Counting the bound states of a Hulthén potential with exponential terms

A particle in three dimensions has H = −∇² + V with V = −1/(e^r − 1) − 4e^(−2r) (ħ²/2m = 1). How many levels E₀ < E₁ < … lie below the continuum among s states? Also enclose the highest of them.

Bounds are rounded outwards (lower ones down, upper ones up). Gaps and percentages come from the rounded numbers as printed.

All levels below are those among s states. On u = rψ, with u(0) = 0, H acts as −u″ + Vu. Put z = 1 − e^(−r) ∈ (0, 1), so that z′ = 1 − z and V = −1/z − 3 + 8z − 4z². The continuum starts at 0, which is also the min–max value of any level that doesn't exist.

The Hulthén potential V₀ = −3/z has levels eₙ = −(3 + (n + 1)²)²/(2n + 2)² while (n + 1)² < 3, and a continuum from −3. Since
  z(V − V₀ − 3) = 2 − 6z + 8z² − 4z³ = (1 − z)[4(z − 1/2)² + 1] ≥ 0
min–max gives E₁ ≥ −3 + 3 = 0. So there is at most one level among s states.

The state u = z e^(−ar) has ⟨zⁿ⁺¹⟩/⟨zⁿ⟩ = (n + 3)/(2a + n + 3), and kinetic energy a(a + 1). So ⟨H⟩ = a(a + 1) − a − 1 − 3 + 24/(2a + 3) − 24/((a + 2)(2a + 3)), which has a minimum near a = 0.421, and a = 2/5 gives E₀ ≤ 14/25 − 7/5 − 3 + 120/19 − 50/19 = −74/475 < −0.1557. That is below 0, so the count among s states is exactly one.

For real W(r), integrating ‖u′ + Wu‖² by parts gives H = A†A + U, with A = d/dr + W and U = V + W′ − W² (it is enough to treat u that vanish near r = 0). As A†A ≥ 0, E₀ ≥ inf U, and a number lies under U if the difference can be written with no negative term. With W = a/z + b, U = −(a² + a)/z² + (−2ab + a − 1)/z − b² − 3 + 8z − 4z², and inf U is largest near a = −1.00 and b = 1.50. For W = 3/2 − 1/z,
  W′ = 1/z² − 1/z and W² = 1/z² − 3/z + 9/4
  U = 1/z − 21/4 + 8z − 4z²
  z(U + 1/4) = 1 − 5z + 8z² − 4z³ = 4(1 − z)(z − 1/2)² ≥ 0
so E₀ ≥ −1/4 = −0.25.

So −0.2500 ≤ E₀ ≤ −0.1557, a gap of 60% of its binding energy. Numerically (uncertified) E₀ ≈ −0.15771. On the same scale the lower bound misses it by 59%, and the upper by 1.3%.